A one-dimensional cluster A₂B₂C with contact forces

The real line holds two bosons A of mass 2, two bosons B of mass 1 and one particle C of mass 1. H = Σpᵢ²/2mᵢ + Σgᵢⱼδ(xᵢ − xⱼ) over ten pairs (ħ = 1), where g(AA) = 1, g(AB) = −2, g(AC) = −1, g(BB) = −1 and g(BC) = −1. Is A₂B₂C stable, and where is the bottom E of its spectrum?

Decimal bounds, including those on the margin of stability, are rounded outwards (lower ones down, upper ones up). Percentages come from the printed bounds.

A pair of reduced mass μ has the cusp exp(−κ|x|), with κ = −μg: κ(AA) = −1 × 1 = −1, κ(AB) = 2 × 2/3 = 4/3, κ(AC) = 1 × 2/3 = 2/3, κ(BB) = 1 × 1/2 = 1/2 and κ(BC) = 1 × 1/2 = 1/2. So AB is bound at −½ × 4/3 × 2 = −4/3, AC is bound at −½ × 2/3 × 1 = −1/3, B₂ is bound at −½ × 1/2 × 1 = −1/4 and BC is bound at −½ × 1/2 × 1 = −1/4.

Hall–Post: the internal kinetic energy is the sum of the pairs' relative ones with weights (mᵢ + mⱼ)/7, and each weight divides that pair's energy. Dropping the AA repulsion leaves E ≥ −4 × (4/3)/(3/7) − 2 × (1/3)/(3/7) − (1/4)/(2/7) − 2 × (1/4)/(2/7) = −133/8 = −16.6250.

Barta: E is at least the least Hψ/ψ of any positive ψ. The product ψ of the ten cusps cancels every δ, and decays in each gap at the rate a = Σκ of the pairs spanning it. With vᵢ = −∂ᵢ ln ψ/mᵢ, the 16 orderings up to reflection have
ordering | a | v | Hψ/ψ = −Σ½mv² | probability, rounded to sum to 1
AABBC | 7/3, 20/3, 5, 7/3 | −7/6, −13/6, 5/3, 8/3, 7/3 | −247/18 | 0.0429
AABCB | 7/3, 20/3, 5, 11/3 | −7/6, −13/6, 5/3, 4/3, 11/3 | −271/18 | 0.0273
AACBB | 7/3, 20/3, 19/3, 11/3 | −7/6, −13/6, 1/3, 8/3, 11/3 | −295/18 | 0.0215
ABABC | 7/3, 10/3, 5, 7/3 | −7/6, −1, −5/6, 8/3, 7/3 | −53/6 | 0.0857
ABACB | 7/3, 10/3, 5, 11/3 | −7/6, −1, −5/6, 4/3, 11/3 | −61/6 | 0.0545
ABBAC | 7/3, 10/3, 10/3, 7/3 | −7/6, −1, 0, 1/2, 7/3 | −29/6 | 0.1285
ABBCA | 7/3, 10/3, 10/3, 7/3 | −7/6, −1, 0, 1, 7/6 | −67/18 | 0.1285
ABCAB | 7/3, 10/3, 10/3, 11/3 | −7/6, −1, 0, −1/6, 11/3 | −155/18 | 0.0818
ABCBA | 7/3, 10/3, 10/3, 7/3 | −7/6, −1, 0, 1, 7/6 | −67/18 | 0.0643
ACABB | 7/3, 10/3, 19/3, 11/3 | −7/6, −1, −3/2, 8/3, 11/3 | −259/18 | 0.0431
ACBAB | 7/3, 10/3, 10/3, 11/3 | −7/6, −1, 0, −1/6, 11/3 | −155/18 | 0.0818
BAABC | 11/3, 10/3, 5, 7/3 | −11/3, 1/6, −5/6, 8/3, 7/3 | −247/18 | 0.0545
BAACB | 11/3, 10/3, 5, 11/3 | −11/3, 1/6, −5/6, 4/3, 11/3 | −271/18 | 0.0347
BABAC | 11/3, 10/3, 10/3, 7/3 | −11/3, 1/6, 0, 1/2, 7/3 | −175/18 | 0.0818
BACAB | 11/3, 10/3, 10/3, 11/3 | −11/3, 1/6, 0, −1/6, 11/3 | −27/2 | 0.0260
BBAAC | 11/3, 19/3, 10/3, 7/3 | −11/3, −8/3, 3/2, 1/2, 7/3 | −31/2 | 0.0431
The least value, in AACBB, proves E ≥ −295/18 ≥ −16.3889. The probabilities go as 1/Πa, halved for ABCBA and BACAB with no separate mirror image, and averaging with their unrounded values gives E ≤ −9.1147.

The v need not be a gradient. Squaring ∂ᵢ + mᵢvᵢ proves E ≥ −max Σ½mv² whenever the separation speeds of two neighbours, before and after their exchange, add up to at least −2g: −2 for AA, 4 for AB, 2 for AC, 2 for BB and 2 for BC. The optimum rounds to this, with v reversed and negated in mirror images.
ordering | v | Σ½mv²
AABBC | −0.92, −1.92, 1.17, 2.17, 2.35 | 10.33295
AABCB | −0.86, −1.86, 1.18, 1.23, 3.05 | 10.3031
AACBB | −0.77, −1.77, 0.06, 2.01, 3.01 | 10.2777
ABABC | −1.84, −1.06, −0.15, 2.47, 2.56 | 10.29715
ABACB | −1.76, −1.06, −0.1, 1.43, 3.34 | 10.26965
ABBAC | −2.14, −1.01, −0.01, 1.37, 2.58 | 10.2948
ABBCA | −2.25, −0.87, 0.13, 1.23, 2.02 | 10.28625
ABCAB | −1.96, −0.91, 0.17, 0.64, 3.36 | 10.3245
ABCBA | −2.18, −0.9, 0, 0.9, 2.18 | 10.3148
ACABB | −1.36, −0.98, −0.81, 2.16, 3.16 | 10.3115
ACBAB | −1.78, −1.16, −0.24, 0.79, 3.41 | 10.30815
BAABC | −3.06, 0.16, −0.84, 2.21, 2.21 | 10.2971
BAACB | −3.05, 0.25, −0.75, 1.01, 3.01 | 10.31635
BABAC | −3.45, −0.58, 0.09, 1.04, 2.42 | 10.3015
BACAB | −3.19, −0.24, 0, 0.24, 3.19 | 10.2913
BBAAC | −3.04, −2.04, 1.29, 0.29, 1.91 | 10.27385
In BAABC, for instance, BA has 3.22 + 0.78 = 4 with ABABC, AA has 2 × (−1) = −2, AB has 3.05 + 0.95 = 4 with BABAC and BC has 0 + 2 = 2 with BAACB. Hence E ≥ −10.33295.

For an upper bound, let the rate in a gap depend freely on the two groups that it separates: a = 3.2 for A–AB₂C, 3.3 for B–A₂BC, 2.4 for C–A₂B₂, 6.3 for A₂–B₂C, 4.1 for AB–ABC, 4.1 for AC–AB₂, 5.8 for B₂–A₂C and 4.8 for BC–A₂B.
ordering | probability | v | Σ½mv² | contacts Σga
AABBC | 0.0540 | −1.6, −1.55, 1.5, 2.4, 2.4 | 11.85 | 3.2 − 12.6 − 4.8 − 2.4 = −16.6
AABCB | 0.0392 | −1.6, −1.55, 1.5, 1.5, 3.3 | 12.66 | 3.2 − 12.6 − 4.8 − 3.3 = −17.5
AACBB | 0.0325 | −1.6, −1.55, 0.5, 2.5, 3.3 | 13.66 | 3.2 − 6.3 − 5.8 − 3.3 = −12.2
ABABC | 0.0829 | −1.6, −0.9, −0.35, 2.4, 2.4 | 8.848 | −6.4 − 8.2 − 9.6 − 2.4 = −26.6
ABACB | 0.0603 | −1.6, −0.9, −0.35, 1.5, 3.3 | 9.658 | −6.4 − 8.2 − 4.8 − 3.3 = −22.7
ABBAC | 0.0971 | −1.6, −0.9, 0, 0.85, 2.4 | 6.568 | −6.4 − 4.1 − 8.2 − 2.4 = −21.1
ABBCA | 0.0728 | −1.6, −0.9, 0, 0.9, 1.6 | 5.930 | −6.4 − 4.1 − 4.1 − 3.2 = −17.8
ABCAB | 0.0706 | −1.6, −0.9, 0, 0.4, 3.3 | 8.570 | −6.4 − 4.1 − 4.1 − 6.6 = −21.2
ABCBA | 0.0364 | −1.6, −0.9, 0, 0.9, 1.6 | 5.930 | −6.4 − 4.1 − 4.1 − 6.4 = −21
ACABB | 0.0499 | −1.6, −0.9, −0.85, 2.5, 3.3 | 12.26 | −3.2 − 4.1 − 11.6 − 3.3 = −22.2
ACBAB | 0.0706 | −1.6, −0.9, 0, 0.4, 3.3 | 8.570 | −3.2 − 4.1 − 8.2 − 6.6 = −22.1
BAABC | 0.0804 | −3.3, −0.4, −0.35, 2.4, 2.4 | 11.49 | −6.6 + 4.1 − 9.6 − 2.4 = −14.5
BAACB | 0.0585 | −3.3, −0.4, −0.35, 1.5, 3.3 | 12.30 | −6.6 + 4.1 − 4.8 − 3.3 = −10.6
BABAC | 0.0941 | −3.3, −0.4, 0, 0.85, 2.4 | 9.208 | −6.6 − 8.2 − 8.2 − 2.4 = −25.4
BACAB | 0.0342 | −3.3, −0.4, 0, 0.4, 3.3 | 11.21 | −6.6 − 4.1 − 4.1 − 6.6 = −21.4
BBAAC | 0.0665 | −3.3, −2.5, 0.85, 0.85, 2.4 | 12.90 | −3.3 − 11.6 + 4.1 − 2.4 = −13.2
The unrounded entries give E ≤ −9.8597, and sums of 3, 8 and 24 such functions, with identical particles told apart and then symmetrized, give −9.9696, −10.0083 and −10.0202 (3.4 s).

Against E ≤ −10.0202, relative gaps are 66% for Hall–Post, 64% for Barta and 2.8% for the unrounded v, whose bound is −10.2998 (50 ms). Dropping the AA repulsion lowers that to −11.505. Uncertified, the optimum's multipliers (and the trial state) give probability 0.092 (0.096) to BABAC, 0.074 (0.090) to ABBAC and 0.078 (0.086) to ABABC, the trial state's three likeliest orderings, while ⟨δ⟩ is 0.91 (1.14) for AA, 1.83 (1.79) for AB, 1.35 (1.38) for AC, 1.51 (1.48) for BB and 1.32 (1.31) for BC.

The same bound on the fragments gives thresholds of at least −7.0694 for C + A₂B₂, at least −5.6301 for A + AB₂C, at least −4.3853 for B + A₂BC, at least −3.9553 for AC + AB₂, at least −3.7039 for AB + ABC, at least −2.9394 for BC + A₂B, −1 for A₂ + B₂C and at least −0.9224 for B₂ + A₂C. So A₂B₂C is stable, by at least 2.9508, or about 29% of |E|.